Is there a gap in a qutrit chain with the moves 01 ↔ 10 and 12 ↔ 21?

Each site of an infinite chain has the states |0⟩, |1⟩, |2⟩, and H = Σhᵢ, where hᵢ acts on 2 consecutive sites as P₁ + P₂ + P₃, with orthogonal projectors on
P₁: |01⟩ − 2|10⟩
P₂: 3|12⟩ − 2|21⟩
P₃: the span of |11⟩, |22⟩
Bound Δ, the infimum of the positive spectrum over all finite defects and domain walls between zero-energy states.

All bounds are rounded outwards (lower ones down, upper ones up). The percentage width comes from the printed bounds, as does the percentage after “at least”, which is rounded down.

The moves conserve the counts N(1) and N(2). Up to period 3, the repeating patterns on which no term acts are 0, 02 and 002.

Upper bounds. H maps a finite defect in such patterns only to other shapes and positions of it, and any positive level among these is at least Δ (z is the Bloch phase per step, tried at ±1). A search of hundreds of defects for low levels gave these examples:
- …000 1 000… only hops, in steps of 1. On it 5H = 5 − 2z − 2z⁻¹. At z = 1 this is 1/5.
- …0202 1 0202… and …2020 1 2020… form a closed class, which travels in steps of 2. On it 65H = [[72,−30−26z⁻¹], [−30−26z,58]]. At z = 1 the lowest level is (65 − 7√65)/65 ≤ 0.131757.

On 3 sites, h₁+h₂ splits the strings on which it acts into connected classes:
001 010 100: [[1,−2,0], [−2,5,−2], [0,−2,4]]/5, eigenvalues 0, 3/5, 7/5
011 101 110: [[6,−2,0], [−2,5,−2], [0,−2,9]]/5, eigenvalues 3/5, 7/5, 2
012 021 102: [[58,−30,−26], [−30,20,0], [−26,0,52]]/65, characteristic polynomial x(65x² − 130x + 56), eigenvalues 0, (65 − 3√65)/65, (65 + 3√65)/65
022 (and 1 more with this spectrum): 1
111 (and 1 more with this spectrum): 2
112 121 211 (and 1 more with this spectrum): [[22,−6,0], [−6,13,−6], [0,−6,17]]/13, eigenvalues 7/13, 19/13, 2
120 201 210: [[45,0,−30], [0,13,−26], [−30,−26,72]]/65, characteristic polynomial x(65x² − 130x + 49), eigenvalues 0, (65 − 4√65)/65, (65 + 4√65)/65

A short certificate, checked exactly, is M = {h₁,h₂} + ΣᵢΣ_P aᵢ(P) Pᵢ ≥ 0, where h = ΣP:
projector | a₁, a₂ | 1 − Σa
P₁ | 1/3, 23/39 | 1/13
P₂, P₃ | 6/13, 6/13 | 1/13
The anticommutators have total weight 1 at distance 1, as in H², and farther terms commute and have products ≥ 0. So the translates of M add up to at most H² − (1/13)H, and Δ ≥ 1/13. On each class of connected states on which a term acts, M is
001 010 100: [[115,−308,156], [−308,837,−442], [156,−442,260]]/975, characteristic polynomial x(24375x² − 30300x + 749), eigenvalues 0, 0.0252, 1.22
011 101 110: [[905,−598,156], [−598,687,−932], [156,−932,2470]]/975, eigenvalues 0.00735, 1.14, 3.02
012 021 102: [[1681,−774,−1040], [−774,360,468], [−1040,468,676]]/2535, characteristic polynomial x(12675x² − 13585x + 168), eigenvalues 0, 0.0125, 1.06
022 (and 1 more with this spectrum): 6/13
111 (and 1 more with this spectrum): 38/13
112 121 211 (and 1 more with this spectrum): [[366,−168,36], [−168,150,−138], [36,−138,206]]/169, eigenvalues 0, 228/169, 38/13
120 201 210: [[810,468,−1476], [468,299,−910], [−1476,−910,2804]]/2535, eigenvalues 0, 0.0128, 1.53

Lower bounds. Let εₘ be the least nonzero level of m consecutive terms with open ends. Terms more than 1 apart commute, so their products are ≥ 0, and ‖h‖ ≤ 1. Squaring the block and adding its translates, as Knabe did, then gives Δ ≥ (mεₘ − 1)/(m − 1). Gosset and Mozgunov's weights j(m + 1 − j) on the terms give (ε₇ − 1/12) at m = 7. More flexibly, a semidefinite program makes Σᵢⱼhᵢhⱼ/(m − |i − j|) − γΣhᵢ/m + Y⊗1 − 1⊗Y ≥ 0 on the block, where Y acts on the excited states of m − 1 terms, within each class of strings that they connect. Over all translates Y cancels and only distant products are missing, so H² ≥ γH and Δ ≥ γ.
m | largest matrix | εₘ ≥ | in the class of | Knabe | Gosset–Mozgunov | unknowns in Y | γ | seconds
2 | 3 | 0.5038 | 120 | 0.0076 | 0.0076 | 4 | 0.1281 | 0.05
3 | 6 | 0.3626 | 1200 | 0.0439 | 0.0869 | 31 | 0.131756 | 0.1
4 | 10 | 0.2840 | 12020 | 0.0453 | 1/10 | – | not run | 0.05
5 | 20 | 0.2382 | 120200 | 0.0477 | 0.104 | – | not run | 0.1
6 | 35 | 0.2124 | 1202020 | 0.0548 | 0.109 | – | not run | 0.3
7 | 70 | 0.1929 | 12020200 | 0.0583 | 0.109 | – | not run | 0.6

What mattered at m = 3. Each version of that inequality is limited by a worst block state (uncertified), whose products at distance 0, 1, … add up to about the best γ, in units of its energy. With Y = 0 it has 30, 50, 20% of its energy on successive terms, whereas Y forces equal shares.
version | % of its energy in the leading parts of h | products by distance | γ
Y = 0 | P₁: 70, P₂: 30 | 1.0000, −0.9560, ≈0 | 0.0440
no products beyond distance 1 | P₁: 50, P₂: 50 | 1.000, −0.868 | 0.131756
full | P₁: 50, P₂: 50 | 1.000, −0.868, ≈0 | 0.131756

So 0.131756 ≤ Δ ≤ 0.131757, a width of under 0.001% of the upper bound. The level ε₇ exceeds Δ by at least 46%.